Two qubits with Heisenberg exchange, and two modes with rotating-wave and anisotropic coupling

With Pauli matrices X, Y, Z and untruncated oscillators a and b, in units of a's quantum,
H = 0.5(Z₁ + Z₂) + X₁X₂ + Y₁Y₂ + Z₁Z₂ + a†a + 2b†b + [(0.6X₁ − 0.6iY₁ + 0.3X₂ − 0.3iY₂)a† + h.c.] + [(0.6X₂ − 0.3iY₂)b† + h.c.].
Bound the ground energy E from below, by sums of squares and by constraints on the ground state's moments.

Bounds are rounded outwards (lower ones down, upper ones up). Gaps and percentages come from the printed numbers, unless stated otherwise.

H is real and commutes with Z₁Z₂(−1)^(a†a + b†b). A Ritz state with up to 6 quanta gives E ≤ −3.13192561, which is S ≈ 0.132 below the uncoupled level at −3.000. Dropping the squares A†A with A = 0.6X₁ − 0.6iY₁ + 0.3X₂ − 0.3iY₂ + a and 2A†A with A = 0.3X₂ − 0.15iY₂ + b leaves −1.125 − 0.22Z₁ + 0.14Z₂ + 0.64(X₁X₂ + Y₁Y₂) + Z₁Z₂, so E ≥ −3.4547, a gap of 2.4 S.

Any other squares A†A may be dropped too, if what remains acts on the qubits alone. Letting A combine a, a†, b, b† and qubit operators of the same symmetry gives −3.1373, closing 98% of that gap. Further terms in A, the best pair first, with the runners-up in brackets:
Z₁Z₂b and Z₁Z₂b†: −3.1336, 99% closed (in their place, the pair with Y₁Y₂b would reach about −3.1349 and that with Z₁Z₂a −3.1349).

Pruned and rounded, such a certificate is H = R + Σ Qᵢⱼvᵢ†vⱼ, with Q positive semidefinite and given by its lower triangle:
v = (X₁, iY₁, X₂, iY₂, Z₁X₂, iZ₁Y₂, a, a†, b, b†),
Q = [0.463; −0.009, 0.614; 0.088, −0.303, 0.532; −0.148, 0.158, −0.359, 0.265; 0.163, 0.412, 0.054, −0.109, 0.496; 0.342, 0.289, −0.391, 0.186, 0.109, 0.687; 0.516, −0.481, 0.342, −0.297, −0.112, 0.121, 0.96; 0.084, 0.119, −0.042, 0.003, 0.112, 0.121, 0, 0.04; 0.097, −0.12, 0.518, −0.33, 0.086, −0.173, 0.042, 0.007, 1.948; −0.097, −0.12, 0.082, −0.03, −0.086, −0.173, −0.007, −0.042, 0, 0.052].
Expanding reproduces H's terms with oscillators, for example:
X₁a: 0.516 + 0.084 = 0.6
iY₁a: 0.481 + 0.119 = 0.6
X₂a: 0.342 − 0.042 = 0.3
iY₂a: 0.297 + 0.003 = 0.3
X₂b: 0.518 + 0.082 = 0.6
iY₂b: 0.33 − 0.03 = 0.3
a†a: 0.96 + 0.04 = 1
b†b: 1.948 + 0.052 = 2
X₁b: 0.097 − 0.097 = 0
iY₁b: 0.12 − 0.12 = 0
What remains is R = −3.149 + 0.002Z₁, whose lowest eigenvalue gives E ≥ −3.151. This short version closes 94% of the first gap.

Allowing every A that is linear in the oscillators is the same as minimizing ⟨H⟩ over moments of degree 2 with all ⟨A†A⟩ ≥ 0, and gives −3.131938. An eigenstate also has ⟨[H, O]⟩ = 0, which that optimum violates. Of the most violated cases, these four gain most, with shares from unrounded bounds:
[H, X₁b] = −0.6X₁X₂ + 0.3iX₁Y₂ − 2X₁b + iY₁b + 2i(Y₁Z₂b − Z₁Y₂b) + 1.2(Z₁ab − Z₁a†b) has the mean −3.1e-4. Imposed alone, it closes under 1% of what is left.
[H, iY₁Z₂b] = 0.3iY₁X₂ + 0.6Y₁Y₂ + 2(X₁b − X₂b) + X₁Z₂b − 2iY₁Z₂b − 0.6i(Y₁X₂ab − Y₁X₂a†b + Y₁X₂b² − Y₁X₂b†b) + 0.6(Y₁Y₂ab + Y₁Y₂a†b) − 1.2(Z₁Z₂ab + Z₁Z₂a†b − Y₁Y₂b² − Y₁Y₂b†b) has the mean −3.0e-4. Imposed alone, it closes under 1% of what is left.
[H, iY₁b] = −0.6iY₁X₂ − 0.3Y₁Y₂ + X₁b − 2iY₁b + 2(X₁Z₂b − Z₁X₂b) − 1.2(Z₁ab + Z₁a†b) has the mean 2.4e-4. Imposed alone, it closes under 1% of what is left.
[H, X₁Z₂b] = 0.3X₁X₂ − 0.6iX₁Y₂ + 2i(Y₁b − Y₂b) − 2X₁Z₂b + iY₁Z₂b − 0.6(X₁X₂ab − X₁X₂a†b + X₁X₂b² − X₁X₂b†b) − 0.6i(X₁Y₂ab + X₁Y₂a†b) + 1.2(Z₁Z₂ab − Z₁Z₂a†b) − 1.2i(X₁Y₂b² + X₁Y₂b†b) has the mean 2.3e-4. Imposed alone, it closes under 1% of what is left.
A ground state has ⟨O†[H, O]⟩ ≥ 0 as well, since O cannot lower its energy. The cases that limit the fourth moments are
O = a²: ⟨1.2X₁a†²a − 1.2iY₁a†²a + 0.6X₂a†²a − 0.6iY₂a†²a + 2a†²a²⟩ ≤ 0.
O = ab: ⟨0.6(X₂a†b†a + X₁a†b†b) − 0.3i(Y₂a†b†a + Y₂a†b†b) − 0.6iY₁a†b†b + 0.3X₂a†b†b + 3a†b†ab⟩ ≤ 0.
O = b²: ⟨1.2X₂b†²b − 0.6iY₂b†²b + 4b†²b²⟩ ≤ 0.

In the table O runs over the products whose commutator fits the degree, and ⟨Oᵢ†[H, Oⱼ]⟩ is a positive matrix. A row keeps the bound from a subset of its constraints if that came out higher.
constraints | moments | lower bound | gap/S | time
degree 2: squares | 65 | −3.131938 | 9.4e-5 | 10 ms
and [H, O] | 65 | −3.1319331 | 5.7e-5 | 20 ms
and O†[H, O] | 65 | −3.1319331 | 5.7e-5 | 30 ms
degree 4: squares alone | 291 | −3.131938 | 9.4e-5 | 0.1 s
and O†[H, O] for O = a², ab, b² | 291 | −3.13192563* | 1.5e-7 | 0.1 s
and [H, O] | 291 | −3.13192562* | 7.6e-8 | 0.2 s
and O†[H, O] | 291 | −3.13192562* | 7.6e-8 | 0.7 s
*Proved, but the solver was too inaccurate to tell whether these constraints give more.
Squares of degree 4 alone gain nothing, as their quartic terms cannot cancel. The solver's residuals are bounded with the ground state's ‖aᵏψ‖ ≤ 1.8ᵏ and ‖bᵏψ‖ ≤ 0.45ᵏ, which follow from taking those powers for O. Maximizing ⟨H⟩ under the last row's constraints gives E ≤ −3.1319254 with no trial state.

With ⟨H⟩ held below the Ritz bound, the sixth row encloses these moments of the equal mixture of ground states:
moment | first row's optimum (uncertified) | proved
⟨Z₁⟩ | 0.007 | [0.0065, 0.0066]
⟨Z₂⟩ | −0.057 | [−0.0567, −0.0566]
⟨X₁X₂⟩ | −0.980 | [−0.9803, −0.9802]
⟨Y₁Y₂⟩ | −0.963 | [−0.9635, −0.9634]
⟨Z₁Z₂⟩ | −0.945 | [−0.9452, −0.9451]
⟨X₁a⟩ | −0.077 | [−0.0770, −0.0769]
⟨iY₁a⟩ | −0.076 | [−0.0764, −0.0763]
⟨X₂a⟩ | 0.076 | [0.0757, 0.0758]
⟨iY₂a⟩ | 0.072 | [0.0716, 0.0717]